From density inequalities to an energy bound: Ho³⁸⁺

Ho³⁸⁺ (copper-like holmium) has 29 electrons and a fixed nucleus, with H = Σᵢ(−½∇ᵢ² − 67/rᵢ) + W (continuum, nonrelativistic, atomic units), where W sums 1/rᵢⱼ over 406 pairs. A state with density ρ has kinetic energy T ≥ K∫ρ^(5/3) with K = 2.235 (Lieb–Thirring, with Frank, Hundertmark, Jex and Nam's constant), and ⟨W⟩ ≥ D(ρ) − C∫ρ^(4/3) with C = 1.68 (Lieb–Oxford), where D is the Hartree energy. Use them to bound Ho³⁸⁺'s lowest energy E.

Bounds are rounded outwards (lower ones down, upper ones up). Gaps and percentages come from the printed numbers.

The Hartree–Fock determinant [Ar] 3d¹⁰ 4s ²S gives E ≤ −11193. It has T = 11193 against K∫ρ^(5/3) = 8275, and a repulsion 198 below its Hartree energy against the allowance C∫ρ^(4/3) = 427 (ρ spherically averaged). So Lieb–Thirring gives away 2918, or 26% of T, and Lieb–Oxford 229.

Without W, Lieb–Thirring gives E ≥ −1.471 × 67² × 29^(1/3) ≥ −20288, where the exact shells give −67²(2/2 + 8/8 + 18/18 + 1/32) ≥ −13608. To keep W, use D(ρ) ≥ ∫Vρ − D(σ), which drops D(ρ − σ) ≥ 0. Here σ is a sum of Gaussians of charges q and radii a, with the potential V = Σq erf(r/a)/r. Then E ≥ 29μ − D(σ) + ∫min[Kρ^(5/3) − Cρ^(4/3) − (67/r − V + μ)ρ], minimized over ρ at each point. With (q, a) = (0.35, 0.0039), (2.1, 0.019), (7.9, 0.058), (18.9, 0.16) and μ = −99, E ≥ −17473. That is still 3865 below the bare shells.

Instead, apply Lieb–Thirring only to a share ε of T, just to tame the concave term, and keep the rest exact. As f(ρ) = εKρ^(5/3) − Cρ^(4/3) ≥ −C²ρ/(4εK), that costs about εT + 29C²/(4εK) = 11193ε + 9.16/ε, which suggests ε ≈ 0.029. The full bound is best at ε = 0.028, which leaves 29 electrons in h = −0.486∇² − 67/r + V − C²/(0.112K), a shift of about 11.3. Then (q, a) = (1.3, 0.013), (6, 0.055), (18.2, 0.17), (3.5, 0.28) gives D(σ) ≤ 2430.51 (the unrounded sum of self-energies near 51.9, 261, 777, 17.5 and cross terms near 156, 157, 18.3, 690, 83.0, 219) and, per electron, the lower bounds 1s² −2005.44, 2s² −377.53, 2p⁶ −362.70, 3s² −134.22, 3p⁶ −127.77, 3d¹⁰ −116.04, 4s −72.29, so E ≥ −9209.89 − 2430.51 ≥ −11641.

A better line under f is a tangent to its convex envelope g, taken at the local value of σ: f(ρ) ≥ g(σ) + g′(σ)(ρ − σ). For ε = 0.038, g = f above ρ = (C/(2εK))³ = 968, where the determinant has about 8.2 electrons. Now h = −0.481∇² − 67/r + V + g′(σ), with (q, a) = (0.19, 0.007), (1.3, 0.016), (6.2, 0.059), (20.8, 0.18). The tables give its terms at a few radii (adding V's parts as rounded), and then its filled levels beside the unscreened ones.

r | σ | V | g′(σ)
0.01 | 57400 | 18 + 81 + 117 + 130 = 346 | 124
0.02 | 17400 | 9 + 60 + 114 + 130 = 313 | 37.0
0.05 | 3240 | 4 + 26 + 95 + 127 = 252 | −2.15
0.1 | 777 | 2 + 13 + 61 + 118 = 194 | −8.31
0.2 | 186 | 0.9 + 6.5 + 31.0 + 91.9 = 130.3 | −8.31
0.5 | 0.285 | 0.4 + 2.6 + 12.4 + 41.6 = 57.0 | −8.31
1 | under 0.001 | 0.2 + 1.3 + 6.2 + 20.8 = 28.5 | −8.31

subshell | electrons | −67²/(1.924n²) | determinant's orbital energy | level ≥
1s | 2 | −2333 | −1983 | −1959.24
2s | 2 | −583 | −373 | −373.41
2p | 6 | −583 | −359 | −361.04
3s | 2 | −259 | −128 | −132.09
3p | 6 | −259 | −121 | −126.19
3d | 10 | −259 | −109 | −115.00
4s | 1 | −146 | −62.1 | −70.42

With D(σ) ≤ 2411.91 (the unrounded sum of self-energies near 2.06, 42.1, 260, 959 and cross terms near 16.0, 22.4, 24.8, 149, 169, 768) and ∫[σg′(σ) − g(σ)] ≤ 94.94, E ≥ −9073.28 − 2411.91 − 94.94 ≥ −11581. Other shares, with σ refitted, give:

ε | constant shift: E ≥ | tangent: E ≥ | gain
0.009 | −12114 | −12114 | none
0.02 | −11679 | −11662 | 17
0.08 | −12068 | −11674 | 394
0.2 | −13792 | −12064 | 1728

Evaluating each step in the determinant splits the gap (uncertified):

step | constant, ε = 0.028 | tangent, ε = 0.038
Lieb–Oxford | 229 | 229
Lieb–Thirring on εT | 82 | 111
replacing f by a line | 132 | 43
D(ρ − σ) | 1 | 1
the rest (orbital relaxation, mesh and rounding) | 4 | 4

The pointwise, constant and tangent bounds miss the determinant by 56%, 4.0% and 3.5% of its energy. In the last, Lieb–Oxford causes 59% of the gap. The bound −11581 closes 84% of the bare shells' gap. Onsager's smearing, which needs no share of T, gives the best bound, E ≥ −11376. The pointwise, constant and tangent bounds took 0.8, 1 and 5 seconds, but the constant one started from the σ of Onsager's bound, which took 5.